Delsarte–Yudin and Cohn–Woo three-point bounds for 11 axes on ℝP⁷ with the softened repulsion 1/(r² + 1)^(3/2)

N = 11 undirected axes in ℝ⁸ act as classical particles. Two at an angle θ have the distance r = sin θ. The energy E sums 1/(r² + 1)^(3/2) over all 55 pairs, and E₀ is its minimum.

Bounds are rounded outwards (lower ones down, upper ones up). The percentages that pairs and triples leave or close come from the printed bounds.

With t = cos²θ, a pair has f(t) = 1/(2 − t)^(3/2). The zonal polynomials of ℝP⁷ are P₁ = (8t − 1)/7, P₂ = (40t² − 20t + 1)/21, P₃ = (896t³ − 840t² + 180t − 5)/231, P₄ = (3840t⁴ − 5376t³ + 2240t² − 280t + 5)/429, … By the addition theorem, each structure factor S_k = 1 + (2/11) Σ_pairs P_k(t) is a sum of squares. For h = Σ c_k P_k,
E = 60.5 c₀ − 5.5 h(1) + Σ_pairs (f − h) + 5.5 Σ_(k≥1) c_k S_k,
so E₀ ≥ 60.5 c₀ − 5.5 h(1) if h ≤ f and c₁, c₂, … ≥ 0.

Where should h touch f? The uniform moments are ⟨t^j⟩ = 1/8, 3/80, … If S₁ to S_m vanished, a particle's 10 partners would have Σ t^j = 11⟨t^j⟩ − 1 = 3/8, −47/80, … up to j = m. Rule m, the Gauss or Radau quadrature for these sums, puts w partners at each root t of a polynomial. As f's derivatives are nonnegative, its Hermite interpolant there is an h ≤ f. Each has c_k ≥ 0, and proves E₀ ≥ 5.5 Σ w f. The last column is the rule's own 1 + Σ w P_(m+1)(t), which no real configuration can make negative. All entries are calculated from the unrounded t and w.
m | polynomial | t (w) | f(t) | lower bound | S_(m+1)
1 | 80t − 3 | 0.038 (10) | 0.3637 | 20.00544 | 1.1
At m = 2, the rule has a root outside (0, 1). Rule 1 has S₃ = 1.0, S₄ = 0.94, S₅ = 1.1, S₆ = 0.95, S₇ = 1.0, and nothing negative up to k = 12, so by duality those degrees add nothing.

The tangent at t = 0.04 is, to 7 decimals,
h = 0.3644315 + 0.2789016(t − 0.04)
= 0.3532754 + 0.2789016t
= 0.3881381 + 0.2440389 P₁.
Here f − h = (t − 0.04)² f⁽²⁾(ξ)/2 ≥ 0, h(1) = 0.632177 and E₀ ≥ 20.0053.

Rule 1 needs equiangular axes with Σ_z (x·z)(z·y) = (11/8) x·y. Among the 9 triangles on a pair, positive minus negative products of cosines would number (−5/8)/√t = −3.2275, so 2.8863 would be positive, which isn't an integer. About one particle, each of its partners would see others at azimuthal cosines 0.162 (×2.886), −0.24 (×6.114), so (from the unrounded values) their structure factors on S⁶ would start 0, 0, 1.39, 1.13, 0.84, 1.07.

For three distinct particles x, y, z let u = x·y, v = x·z, p = y·z − uv and q = (1 − u²)(1 − v²). The zonal polynomials of the azimuths about x become Q₀ = 1, Q₁ = p, Q₂ = (7p² − q)/6, Q₃ = (3p³ − pq)/2, Q₄ = (33p⁴ − 18p²q + q²)/16, Q₅ = (143p⁵ − 110p³q + 15pq²)/48, … Averaged over triples, for i, j of the parity of k, M_k[i, j] = 9⟨u^i v^j Q_k⟩ + ⟨u^(i+j) (1 − u²)^k⟩ is positive semidefinite, by the same addition theorem, and the Gram determinant requires q ≥ p². A semidefinite program adds this up to total degree D, and interval arithmetic verifies its bound (D = 20 lost precision and is left out).
D | moments | nearest shells t (w) with w > 0.06, uncertified | lower bound | seconds
8 | 14 | 0.04 (10) | no gain | 0.3
12 | 33 | 0.04 (10) | no gain | 0.5
16 | 63 | 0.04 (10) | no gain | 0.8

The best of 1000 numerical descents has, numerically, 2 kinds of site (9 + 2). Its pairs lie at t = 0.008 (×9), 0.017 (×9), 0.028 (×18), 0.049 (×9), 0.087 (×9), 0.118 (×1), where f = 0.3557, 0.3581, 0.3611, 0.3669, 0.3778, 0.3872 (at the unrounded t). Its verified energy gives 20.00544 ≤ E₀ ≤ 20.01405. Random positions average 21.728, so the correlation energy (the amount that the upper bound saves) is 1.714. Pairs alone leave 0.50% of the correlation energy. Triples close 0% of that at D = 8, 0% at D = 12 and 0% at D = 16, leaving 0.50%.